Two qubits with ZZ coupling, and two modes with transverse and anisotropic coupling

With Pauli matrices X, Y, Z and untruncated oscillators a and b, in units of a's quantum,
H = 1.5(Z₁ + Z₂) − 0.25Z₁Z₂ + a†a + 2b†b + 0.6X₂(a + a†) + [(0.4X₁ + 0.2iY₁)b† + h.c.].
Bound the ground energy E from below, by sums of squares and by constraints on the ground state's moments.

Bounds are rounded outwards (lower ones down, upper ones up). Gaps and percentages come from the printed numbers, unless stated otherwise.

H is real and commutes with Z₂(−1)^(a†a) and Z₁(−1)^(b†b). A Ritz state with up to 6 quanta gives E ≤ −3.40071679, which is S ≈ 0.151 below the uncoupled level at −3.250. Dropping the squares A†A with A = 0.6X₂ + a and 2A†A with A = 0.2X₁ + 0.1iY₁ + b leaves −0.46 + 1.58Z₁ + 1.5Z₂ − 0.25Z₁Z₂, so E ≥ −3.7900, a gap of 2.6 S.

Any other squares A†A may be dropped too, if what remains acts on the qubits alone. Letting A combine a, a†, b, b† and qubit operators of the same symmetry gives −3.4047, closing 99% of that gap. Further terms in A, the best pair first, with the runners-up in brackets:
Z₂a and Z₂a†: −3.4019, 99.7% closed (in their place, the pair with Z₁Z₂a would reach about −3.4035 and that with Z₁b −3.4038).

Pruned and rounded, such a certificate is H = R + Σ Qᵢⱼvᵢ†vⱼ, with Q positive semidefinite and given by its lower triangle:
v = (X₂, iY₂, a, a†),
Q = [0.936; −0.875, 0.837; 0.371, −0.228, 0.933; 0.229, −0.228, 0, 0.067].
v = (X₁, iY₁, b, b†),
Q = [0.658; −0.625, 0.63; 0.234, 0.034, 1.956; 0.166, −0.166, 0, 0.044].
Expanding reproduces H's terms with oscillators, here up to adjoints:
X₂a: 0.371 + 0.229 = 0.6
X₁b: 0.234 + 0.166 = 0.4
iY₁b: −0.034 − 0.166 = −0.2
a†a: 0.933 + 0.067 = 1
b†b: 1.956 + 0.044 = 2
iY₂a: 0.228 − 0.228 = 0
What remains is R = −3.172 + 0.25(Z₁ − Z₂) − 0.25Z₁Z₂, whose lowest eigenvalue gives E ≥ −3.422. This short version closes 95% of the first gap.

Allowing every A that is linear in the oscillators is the same as minimizing ⟨H⟩ over moments of degree 2 with all ⟨A†A⟩ ≥ 0, and gives −3.40089. An eigenstate also has ⟨[H, O]⟩ = 0, which that optimum violates. Of the most violated cases, these four gain most, with shares from unrounded bounds:
[H, X₂a] = −0.6 − X₂a + 3iY₂a − 0.5iZ₁Y₂a has the mean 0.0017. Imposed alone, it closes under 1% of what is left.
[H, Z₁X₂a] = −0.6Z₁ − 0.5iY₂a − Z₁X₂a + 3iZ₁Y₂a + 0.4(X₁X₂ab − X₁X₂b†a) − 0.8i(Y₁X₂ab + Y₁X₂b†a) has the mean −0.0017. Imposed alone, it closes under 1% of what is left.
[H, iY₂a] = −0.6Z₂ + 3X₂a − iY₂a − 0.5Z₁X₂a − 1.2(Z₂a² + Z₂a†a) has the mean 0.0017. Imposed alone, it closes under 1% of what is left.
[H, iZ₁Y₂a] = −0.6Z₁Z₂ − 0.5X₂a + 3Z₁X₂a − iZ₁Y₂a − 1.2(Z₁Z₂a² + Z₁Z₂a†a) + 0.4i(X₁Y₂ab − X₁Y₂b†a) + 0.8(Y₁Y₂ab + Y₁Y₂b†a) has the mean −0.0017. Imposed alone, it closes under 1% of what is left.
A ground state has ⟨O†[H, O]⟩ ≥ 0 as well, since O cannot lower its energy. The cases that limit the fourth moments are
O = a²: ⟨1.2X₂a†²a + 2a†²a²⟩ ≤ 0.
O = ab: ⟨0.4X₁a†b†a + 0.2iY₁a†b†a + 0.6X₂a†b†b + 3a†b†ab⟩ ≤ 0.
O = b²: ⟨0.8X₁b†²b + 0.4iY₁b†²b + 4b†²b²⟩ ≤ 0.

In the table O runs over the products whose commutator fits the degree, and ⟨Oᵢ†[H, Oⱼ]⟩ is a positive matrix.
constraints | moments | lower bound | gap/S | time
degree 2: squares | 35 | −3.40089 | 0.0011 | 20 ms
and [H, O] | 35 | −3.400793 | 5.0e-4 | 20 ms
and O†[H, O] | 35 | −3.400793 | 5.0e-4 | 40 ms
degree 4: squares alone | 151 | −3.40089 | 0.0011 | 0.1 s
and O†[H, O] for O = a², ab, b² | 151 | −3.40071721 | 2.8e-6 | 0.1 s
and [H, O] | 151 | −3.40071703 | 1.6e-6 | 0.1 s
and O†[H, O] | 151 | −3.40071685* | 4.0e-7 | 0.2 s
*Proved, but the solver was too inaccurate to tell whether these constraints give more.
Squares of degree 4 alone gain nothing, as their quartic terms cannot cancel. The solver's residuals are bounded with the ground state's ‖aᵏψ‖ ≤ 0.6ᵏ and ‖bᵏψ‖ ≤ 0.3ᵏ, which follow from taking those powers for O. Maximizing ⟨H⟩ under the last row's constraints gives E ≤ −3.4007167 with no trial state.

With ⟨H⟩ held below the Ritz bound, the sixth row encloses these moments of the equal mixture of ground states:
moment | first row's optimum (uncertified) | proved
⟨Z₁⟩ | −0.977 | [−0.9767, −0.9766]
⟨Z₂⟩ | −0.960 | [−0.9599, −0.9598]
⟨Z₁Z₂⟩ | 0.937 | [0.9376, 0.9377]
⟨X₂a⟩ | −0.154 | [−0.1533, −0.1532]
⟨X₁b⟩ | −0.109 | [−0.1086, −0.1085]
⟨iY₁b⟩ | 0.106 | [0.1061, 0.1062]
⟨a²⟩ | 0.093 | [0.0919, 0.0920]
⟨a†a⟩ | 0.029 | [0.0281, 0.0282]
⟨b†b⟩ | 0.012 | [0.0117, 0.0118]